A moment hierarchy for spins 1/2 on a polyhedron of 4 triangles, 8 quadrilaterals and 4 pentagons

All 18 sites have spin s = 1/2. H = Σ J Sᵢ·Sⱼ over 32 bonds:
J = 1 on the path 1–2–…–18, 1–9, 1–16, 2–7, 3–15, 3–16, 4–7, 5–13, 6–8, 6–12, 8–10, 9–17, 10–18, 11–14, 13–15, 14–18
It has 262,144 states and 8 site symmetries. Enclose its ground-state energy E₀.

Bounds are rounded outwards (lower ones down, upper ones up). Gaps and percentages come from the printed bounds.

Luttinger–Tisza. As a matrix, J + diag(μ) ⪰ 0 for μ = 2.92 on {1,2,4,5,11,12,17,18}, 3.09 on {3,6,7,9,10,13,14,16} and 1.31 on {8,15}. Then H + ½Σ μSᵢ² is a sum of squares, and E₀ ≥ −½Σ μ s(s+1) = −½(8×2.92×0.75 + 8×3.09×0.75 + 2×1.31×0.75) ≥ −19.0125. With s² instead, unentangled states have ⟨H⟩ ≥ −6.3375.

Or split H into solvable pieces and their symmetry images, and add up the minima. S(A) sums the spins on the sites A:
  0.5 S₁·S(2,9,16) ≥ −0.5×(1/2)×(3/2 + 1) = −0.625 [8 images]
  0.5 S(1,17)·S(9,16) ≥ −0.5×1×(1 + 1) = −1; likewise S(2,4)·S(3,7), S(5,12)·S(6,13) and S(10,14)·S(11,18)
  0.5 S(3,15,16)² ≥ 0.5×(1/2)×(3/2) = 0.375; likewise S(6,7,8)², S(8,9,10)² and S(13,14,15)²
Pairs in several pieces get their full J: 2×0.5 = 1 on 1–2, 1–9, 1–16 (and pairs equivalent by symmetry). Subtract the squares' s(s+1) terms, 6×0.75 = 4.5. So E₀ ≥ −8×0.625 − 4×1 + 4×0.375 − 4.5 = −12. Luttinger–Tisza's optimum would make 0.5 S(1,17)·S(9,16) ≈ −1.48, below its minimum.

Singlets on 1–16, 2–3, 4–7, 5–13, 6–12, 8–9, 10–11, 14–15, 17–18 give E₀ ≤ −9×0.75 = −6.75.

Matrix-product states of spin 1 keeping 10, 30, 100 and 182 multiplets (2 s) certify E₀ ≤ −9.5888, −9.7388, −9.7490 and −9.7491. From below, minimize ⟨H⟩ over moments that obey ⟨O†O⟩ ≥ 0 for O in a growing span of operators, and two commutator conditions that any ground state meets. Quadratics are Sᵢ·Sⱼ, Sᵢ×Sⱼ and the symmetric traceless tensors SᵢᵃSⱼᵇ. Gaps are relative to the best trial energy, −9.7491:
  the identity and the 18 spins, which is Luttinger–Tisza with the best μ (25 moments, <0.1 s): E₀ ≥ −18.9895, gap 95%
  + quadratics on the 32 bonds (202 moments, <0.1 s): E₀ ≥ −10.7046, gap 9.8%
  + quadratics on 88 pairs within distance 2 (948 moments, 0.8 s): E₀ ≥ −10.4415, gap 7.1%
  + quadratics on all 153 pairs (1235 moments, 3 s): E₀ ≥ −10.1788, gap 4.4%
  + ⟨[H, Sᵢ·Sⱼ×Sₖ]⟩ = 0 (1235 moments, 3 s): E₀ ≥ −10.1411, gap 4.0%
  + ⟨[O†, [H, O]]⟩ ≥ 0 (1235 moments, 9 s): E₀ ≥ −10.1180, gap 3.8%
  + Sᵢ(Sⱼ·Sₖ) and Sᵢ·Sⱼ×Sₖ on connected sites (4561 moments, 45 s): E₀ ≥ −9.8993, gap 1.5%
So −0.54997 ≤ E₀/18 ≤ −0.54161. Entanglement gains at least −6.3375 + 9.7491 = 3.4116, and the enclosure's width, 0.1502, is 4.4% of that.

The quadratics gain 8.8107 in reaching −10.1788. That bound falls to −10.4273 (3% of the gain lost) without Sᵢ·Sⱼ, falls to −10.3357 (2% of the gain lost) without Sᵢ×Sⱼ and falls to −10.1905 (under 1% of the gain lost) without the tensors.

Uncertified mean ⟨Sᵢ·Sⱼ⟩ in the last relaxation (trial state in brackets), for 60 of the 153 pairs:
  distance 1: −0.321 (−0.271) on 4 pairs like 1–2, −0.375 (−0.376) on 8 pairs like 1–9, −0.424 (−0.450) on 8 pairs like 1–16, −0.160 (−0.128) on 8 pairs like 3–15, −0.237 (−0.258) on 4 pairs like 3–16
  distance 2: 0.172 (0.169) on 8 pairs like 1–3, 0.134 (0.118) on 8 pairs like 1–7
  distance 3: −0.145 (−0.117) on 8 pairs like 1–4
  distance 4: 0.118 (0.100) on 4 pairs like 1–5
The pieces' gap of 23% arises as the trial state's unrounded correlations give 0.5 S₁·S(2,9,16) ≈ −0.55 against −0.625, 0.5 S(1,17)·S(9,16) ≈ −0.83 against −1 and 0.5 S(3,15,16)² ≈ 0.61 against 0.375.

With ⟨H⟩ at most the trial energy, quadratics and commutators certify that in any ground state ⟨Sᵢ·Sⱼ⟩, averaged over the 8 pairs like 3–15, is in [−0.281, −0.066], out of [−0.75, 0.25]. Likewise S(S+1) ≤ 3.5, so the total spin is at most 1.